Delsarte–Yudin bounds for 50 axes on ℝP³ with the Coulomb repulsion 1/r

N = 50 undirected axes in ℝ⁴ act as classical particles. Two at an angle θ have the distance r = sin θ. (As unit quaternions they are orientations of a rigid body, and θ is half the rotation angle.) The energy E sums 1/r over all 1225 pairs, and E₀ is its minimum.

Bounds are rounded outwards (lower ones down, upper ones up). Gaps come from the printed bounds.

With t = cos²θ, a pair has f(t) = 1/(1 − t)^(1/2). The zonal polynomials of ℝP³ are P₁ = (4t − 1)/3, P₂ = (16t² − 12t + 1)/5, P₃ = (64t³ − 80t² + 24t − 1)/7, P₄ = (256t⁴ − 448t³ + 240t² − 40t + 1)/9, P₅ = (1024t⁵ − 2304t⁴ + 1792t³ − 560t² + 60t − 1)/11, … By the addition theorem, each structure factor S_k = 1 + (1/25) Σ_pairs P_k(t) is a sum of squares. For h = Σ c_k P_k,
E = 1250 c₀ − 25 h(1) + Σ_pairs (f − h) + 25 Σ_(k≥1) c_k S_k,
so E₀ ≥ 1250 c₀ − 25 h(1) if h ≤ f and c₁, c₂, … ≥ 0.

Where should h touch f? The uniform moments are ⟨t^j⟩ = 1/4, 1/8, 5/64, 7/128, 21/512, … If S₁ to S_m vanished, a particle's 49 partners would have Σ t^j = 50⟨t^j⟩ − 1 = 23/2, 21/4, 93/32, 111/64, 269/256, … up to j = m. Rule m, the Gauss or Radau quadrature for these sums, puts w partners at each root t of a polynomial. As f's derivatives are nonnegative, its Hermite interpolant there is an h ≤ f. Each has c_k ≥ 0, and proves E₀ ≥ 25 Σ w f. The last column is the rule's own 1 + Σ w P_(m+1)(t), which no real configuration can make negative. All entries are calculated from the unrounded t and w.
m | polynomial | t (w) | f(t) | lower bound | S_(m+1)
1 | 98t − 23 | 0.235 (49) | 1.143 | 1400.2 | −8.2
2 | t(46t − 21) | 0 (23.81), 0.457 (25.19) | 1.000, 1.356 | 1449.4 | −4.7
3 | 64t² − 42t + 3 | 0.082 (33.78), 0.575 (15.22) | 1.043, 1.533 | 1464.59 | −2.1
4 | t(80t² − 64t + 9) | 0 (13.89), 0.182 (23.39), 0.618 (11.72) | 1.000, 1.106, 1.618 | 1467.817 | 0.91
At m = 5, 480t³ − 320t² + 12t + 3 has a root outside (0, 1). Rule 4 has S₆ = 4.8, S₇ = −2.2, S₈ = 1.3, S₉ = 1.0, S₁₀ = 1.3.

For an explicit h of degree 4, round the nodes to 0, 0.2, 0.2, 0.6, 0.6 (doubled where h is tangent). Calculated unrounded and shown to 6 decimals, f's divided differences are
order 0: 1, 1.118034, 1.118034, 1.581139, 1.581139
order 1: 0.59017, 0.698771, 1.157762, 1.976424
order 2: 0.543006, 1.147477, 2.046654
order 3: 1.007451, 2.247941
order 4: 2.067483
h = 1 + 0.59017t + 0.543006t(t − 0.2) + 1.007451t(t − 0.2)² + 2.067483t(t − 0.2)²(t − 0.6)
= 1 + 0.472247t + 0.718921t² − 1.060032t³ + 2.067483t⁴
= 1.238177 + 0.98977 P₁ + 0.618199 P₂ + 0.279788 P₃ + 0.072685 P₄.
Here f − h = t(t − 0.2)²(t − 0.6)² f⁽⁵⁾(ξ)/120 ≥ 0, h(1) = 3.19862 and E₀ ≥ 1467.75.

Rule 4 violates S₇ ≥ 0. Linear programs go further, with h ≤ f proved in interval arithmetic.
degree | k > 4 held at S_k ≈ 0 | nearest shells t (w) with w ≥ 0.01, uncertified | lower bound | next S_k ≤ −0.002 (k ≤ 18) | seconds
7 | 7 | 0.018 (17.98), 0.21 (19.75), 0.623 (11.27) | 1468.018 | S₈ = −1.1 | 0.04
8 | 7, 8 | 0.084 (13.35), 0.246 (14.38), 0.626 (10.94) | 1468.126 | S₁₁ = −0.14 | 0.04
11 | 7, 8, 11 | 0.087 (13.15), 0.247 (14.19), 0.626 (10.93) | 1468.127 | – | 0.06

The best of 1000 numerical descents has, numerically, 5 kinds of site (20 + 10 + 10 + 5 + 5), with t from 0 to 0.681. Its verified energy gives 1468.127 ≤ E₀ ≤ 1468.639. Random positions average 1559.72, so the correlation energy (the amount that the upper bound saves) is 91.08. Relative to the correlation energy, the gap is 75% at degree 1, 21% at 2, 4.4% at 3, 0.90% at 4, 0.68% at 7, 0.56% at 8 and 0.56% at 11.

Of the remaining gap of 0.512, Σ (f − h) supplies 56.5% (all shares are uncertified, and from unrounded values). Here the trial's pairs are assigned to the relaxed optimum's nearest shell in t:
r | partners, relaxed | partners, trial | share of gap
0.611 | 10.9 | 11.2 | 50.4%
0.868 | 14.2 | 12.4 | 5.7%
0.956 | 13.2 | 12.8 | 0.3%
0.999 | 10.7 | 12.6 | 0.1%
The S_k supply 43.5%. Forbidding P_k at degree 11 adds the last column to the relative gap. A 0 means zero within the solvers' tolerance.
k | c_k | relaxed S_k | trial S_k | share of gap | loss
1 | 0.997 | 0 | 4.0×10⁻⁵ | 0.2% | 234%
2 | 0.630 | 0 | 0.0024 | 7.4% | 65%
3 | 0.291 | 0 | 0.00024 | 0.3% | 19%
4 | 0.0773 | 0 | 0.032 | 12.1% | 3.5%
5 | 0 | 1.4 | 1.7 | 0% | 0
6 | 0 | 3.2 | 2.5 | 0% | 0
7 | 0.00921 | 0 | 0.23 | 10.4% | 0.34%
8 | 0.00518 | 0 | 0.45 | 11.3% | 0.12%
9 | 0 | 0.65 | 0.79 | 0% | 0
10 | 0 | 2.8 | 1.7 | 0% | 0
11 | 0.000378 | 0 | 0.96 | 1.8% | 0.0014%

No slack term can exceed the gap, so a ground state has every r ≥ 0.32 (by interval bounds on the last f − h; the trial's least is 0.565) and S₁ ≤ 0.512/(25c₁) ≤ 0.021.